Consistent marginals for the spin-(1, ½, 2) Heisenberg trimerized chain

Each cell n ∈ ℤ has spins aₙ, bₙ and cₙ of lengths 1, ½ and 2 (ħ = 1), and

H = Σₙ [aₙ·bₙ + bₙ·cₙ + 0.25 cₙ·aₙ₊₁].

Bound the ground-state energy per cell, e, by requiring a cluster's density matrix to look translation invariant.

Gaps and percentages come from the printed, rounded numbers.

On the consecutive sites a₁, b₁, c₁, a₂, b₂, c₂ (written a₁…c₂), sharing each term equally among its copies gives

K = (1/2) (a₁·b₁ + a₂·b₂ + b₁·c₁ + b₂·c₂) + (1/4) c₁·a₂,

whose translates add up to H. The lowest sectors of K begin at −2.68152 for total spin 0 (10 multiplets), −2.661 for 1 (26) and −2.614 for 2 (33). So e ≥ −2.68152 (bounds are verified and rounded outwards). Averaged over translations, the true state has the same reduced density matrix (marginal) on a₁b₁c₁ and a₂b₂c₂, and minimizing ⟨K⟩ under that condition raises the bound to −2.67567. To see what matters, each row below requires one more operator to have the same mean on all its copies in the cluster. Each was picked for its gain and simplicity, from up to 13 tried at that step.

operator | copies' means in the previous optimal density matrix | e ≥ | part of the full gain so far
aₙ·bₙ | −0.68, −0.57 | −2.67567 | 100%

The multipliers of these conditions add terms that cancel between translates. Rounded, they give the certificate

K′ = 0.4 a₁·b₁ + 0.6 a₂·b₂ + 0.5 b₁·c₁ + 0.5 b₂·c₂ + 0.25 c₁·a₂.

The lowest sectors of K′ begin at −2.675691 for total spin 0, −2.654 for 1 and −2.606 for 2. So e ≥ −2.67570. The last row's −2.67567 uses the multipliers before rounding, in a separate certificate.

Matrix-product states of bond dimension χ give e ≤ −2.575 (χ = 2), −2.610 (χ = 4), −2.620 (χ = 8) and −2.623 (χ = 16 to 32). The best product state found has −2.000, so the correlation energy is about 0.623. The table's three lower bounds impose no condition, equal means for the terms of H, and equal marginals. The gap from the third to −2.623 is given relative to the correlation energy.

best cluster tried of each length | states | no condition | terms of H | marginals | gap | time
c₁…c₂ | 150 | −2.696 | −2.696 | −2.696 | 12% | 0.1 s
c₁…a₃ | 450 | −2.682 | −2.67567 | −2.67567 | 8.5% | 0.3 s
a₁…c₂ | 900 | −2.68152 | −2.67567 | −2.67567 | 8.5% | 0.3 s
c₁…c₃ | 4500 | −2.646 | −2.644 | −2.643 | 3.2% | 2 s
b₁…c₃ | 9000 | −2.700 | −2.643 | −2.641 | 2.9% | 9 s

Hence −2.641 ≤ e ≤ −2.623. The lower bound comes from the marginals on b₁…c₃, by a separate certificate that is not printed. On b₁…c₃, operators outside H close 10% of the gap left at −2.643.

uncertified mean | optimum on 6 spins | on 8 | trial state
aₙ·bₙ | −0.617 | −0.601 | −0.594
bₙ·cₙ | −1.360 | −1.357 | −1.353
cₙ·aₙ₊₁ | −2.796 | −2.731 | −2.705

The optimum has entropy under 0.01 bits on a₁…c₂ but 2.82 on a₁b₁c₁, a drop that no translation-invariant state can have. On b₁…c₃ the drop is 0.56 bits.

With coefficient g on O = cₙ·aₙ₊₁, equal marginals within b₁…c₃ and freshly optimized trial states with χ ≤ 16 give:

g | e ≥ | e ≤ | product state | gap | ⟨O⟩ at the optimum | in the trial state
0.125 | −2.307 | −2.294 | −1.750 | 2.4% | −2.593 | −2.536
0.25 | −2.641 | −2.623 | −2.000 | 2.9% | −2.731 | −2.704
0.375 | −2.987 | −2.966 | −2.250 | 2.9% | −2.803 | −2.789
0.5 | −3.340 | −3.318 | −2.500 | 2.7% | −2.846 | −2.840
0.75 | −4.059 | −4.036 | −3.000 | 2.2% | −2.896 | −2.894